A Delsarte–Yudin test of the axes through a cyclic code of length 12 and dimension 4 over GF(5) as a ground state of 1/(r² + 1) on ℝP⁴⁷

N = 625 undirected axes in ℝ⁴⁸ act as classical particles. Two at an angle θ have the distance r = sin θ. The energy E sums 1/(r² + 1) over all 195000 pairs, and E₀ is its minimum. The candidate is the axes through the sequences of length 12 over GF(5) that obey the linear recurrence with characteristic polynomial z⁴ + z³ + z² + 2, with each symbol replaced by a vertex of a regular simplex in ℝ⁴ centred at 0 and the whole vector normalized.

Bounds are rounded outwards (lower ones down, upper ones up). Unlike other decimals, differences from a bound (also as percentages) use its printed value, and shares of the slack are rounded so that they add up.

Words that differ in w places have the inner product 1 − (5/48)w. The code is linear, and listing it gives each word's partners as 48 at w = 7, 60 at w = 8, 160 at w = 9, 264 at w = 10, 92 at w = 12. For axes these inner products are squared.

With t = cos²θ, a pair has f(t) = 1/(2 − t). The zonal polynomials of ℝP⁴⁷ are P₁ = (48t − 1)/47, P₂ = (2600t² − 300t + 3)/2303, P₃ = (52416t³ − 14040t² + 780t − 5)/39151, … Decimals are calculated from unrounded values, and then rounded.
t | partners n | f | P₁ | P₂ | P₃
1/576 | 264 | 576/1151 | −11/564 | 0.0010799 | −9.4196×10⁻⁵
1/256 | 160 | 256/511 | −13/752 | 0.00081103 | −5.5279×10⁻⁵
1/36 | 60 | 36/71 | 1/141 | −11/7614 | 23/129438
1/16 | 92 | 16/31 | 2/47 | −179/73696 | 109/2505664
169/2304 | 48 | 2304/4439 | 121/2256 | −0.0021782 | −6.7437×10⁻⁵
So E/N = ½ Σ n f = 157.54568. The candidate's structure factors S_k = 1 + Σ n P_k are S₁ = 0, S₂ = 1.0002, S₃ = 0.97771, so it's a 1-design. Any configuration's S_k are sums of squares, and for h = Σ c_k P_k,
2E/N = 625c₀ − h(1) + Σ n (f − h) + Σ_(k≥1) c_k S_k.
A bound needs h ≤ f and c₁, c₂, … ≥ 0.

With S₁ = 0 the 624 partners have the mean t = 577/29952, so Jensen's inequality suggests a tangent nearby. At t = 1/50, f = 50/99 and f′ = 2500/9801, so the tangent is h = 59425/117612 + (29375/117612) P₁. The slack f − h = (2500/9801)(t − 1/50)²/(2 − t) is nonnegative on [0, 1). Hence E₀/N ≥ (625c₀ − h(1))/2 = (625 × 59425/117612 − 7400/9801)/2, and
157.5171 ≤ E₀/N ≤ 157.5457.

These bounds differ by 0.0286, which is 22% of the 0.131 saved over random positions. Of the slack, 19.7% comes from t = 1/576, 9.3% from t = 1/256, 0.8% from t = 1/36, 38.4% from t = 1/16 and 31.8% from t = 169/2304.